16 repelling beads joined by 32 springs into an antiprism over an 8-gon

Classical beads a to p move in three dimensions. Each of the springs ab, ac, ad, ap, bc, bo, bp, cd, ce, de, df, ef, eg, fg, fh, gh, gi, hi, hj, ij, ik, jk, jl, kl, km, lm, ln, mn, mo, no, np, op has the energy r²/2, and each of the 120 pairs of beads adds 1/r², r being their distance. Springs can cross. Enclose the lowest energy E₀.

Bounds are rounded outwards (lower ones down, upper ones up), the best c down, and energies in other dimensions up. Gaps come from the printed bounds.

For any w > 0, 1/r² ≥ m(w) − wr²/2 with m = √(2w), and equality at w = 2/r⁴. Giving each pair a weight w leaves Σ m(w) plus a quadratic form in the positions, with the matrix Ω = L − L(w), where L is the springs' graph Laplacian and L(w) that of the weights. So Ω ⪰ 0 proves E₀ ≥ Σ m(w).

Equal weights. The degrees are 4, 4, 4, 4, 4, 4, 4, 4, 4, 4, 4, 4, 4, 4, 4, 4, and det(λ − L) = λ(λ − 4)(λ − 6)²(λ² − 8λ + 14)²(λ⁴ − 16λ³ + 88λ² − 184λ + 94)². Its lowest nonzero root, 0.738, must cover the eigenvalue 16w of L(w), so w = 0.04612 (rounded down) and E₀ ≥ 36.44.

Paths. There are 32, 32, 32, 24 pairs at graph distances D = 1, 2, 3, 4. Try w = c/D⁴. By Cauchy–Schwarz a pair's r² is at most D times the sum of r² along a shortest path, so it loads each spring there by c/D³, shared equally among such paths. The loads, divided by c, are
ad ap bc bo ce df eg fh gi hj ik jl km ln mo np: 1 + 3/8 + 5/27 + 5/64 = 1.6383
ab ac bp cd de ef fg gh hi ij jk kl lm mn no op: 1 + 1/8 + 1/27 + 1/64 = 1.1777
Loads up to 1 keep Ω ⪰ 0, so c ≈ 0.6104. The unrounded c gives m ≈ 1.1049, 0.2762, 0.1228, 0.0691 and E₀ ≥ 49.78. Testing Ω directly allows c = 0.7101, for 53.69.

Free weights. E is convex in the Gram matrix of the beads, so its minimum in 15 dimensions is easy to find, and its unrounded distances give the best w, here rounded down.
pairs | D | r | w | m
ab ac bp cd de ef fg gh hi ij jk kl lm mn no op | 1 | 1.221 | 0.901 | 1.34239
ad ap bc bo ce df eg fh gi hj ik jl km ln mo np | 1 | 1.433 | 0.473 | 0.97263
ae ao bd bn cf cp dg eh fi gj hk il jm kn lo mp | 2 | 2.299 | 0.0715 | 0.37815
af an be bm cg co dh dp ei fj gk hl im jn ko lp | 2 | 2.648 | 0.0406 | 0.28496
ag am bf bl ch cn di do ej ep fk gl hm in jo kp | 3 | 3.264 | 0.0176 | 0.18762
ah al bg bk ci cm dj dn ek eo fl fp gm hn io jp | 3 | 3.460 | 0.0139 | 0.16673
ai ak bh bj cj cl dk dm el en fm fo gn gp ho ip | 4 | 3.801 | 0.00957 | 0.13835
aj bi ck dl em fn go hp | 4 | 3.745 | 0.0101 | 0.14213
Ω has the diagonal 0.936, 0.936, 0.936, 0.936, 0.936, 0.936, 0.936, 0.936, 0.936, 0.936, 0.936, 0.936, 0.936, 0.936, 0.936, 0.936, and exact elimination finds only the positive pivots 0.936, 0.925, 0.613, 0.604, 0.482, 0.471, 0.393, 0.376, 0.307, 0.279, 0.201, 0.147, 0.08, 0.02, 0.005. So E₀ ≥ 56.670. Weights of 14 digits (0.03 s) give 56.705022, and with the best of 150 descents in 3D,
56.705022 ≤ E₀ ≤ 56.705023.

Relative to the upper bound, the gap is 36% with equal weights, 12% with paths, 5.3% with the best c and under 0.0001% with free weights. The relaxed optimum spans 3 dimensions (numerically), with Σx² = 28.1, 28.1, 3.82 along its principal axes. The best energies found in 1D (118.5098) and in 2D (59.6062) obey the same bound.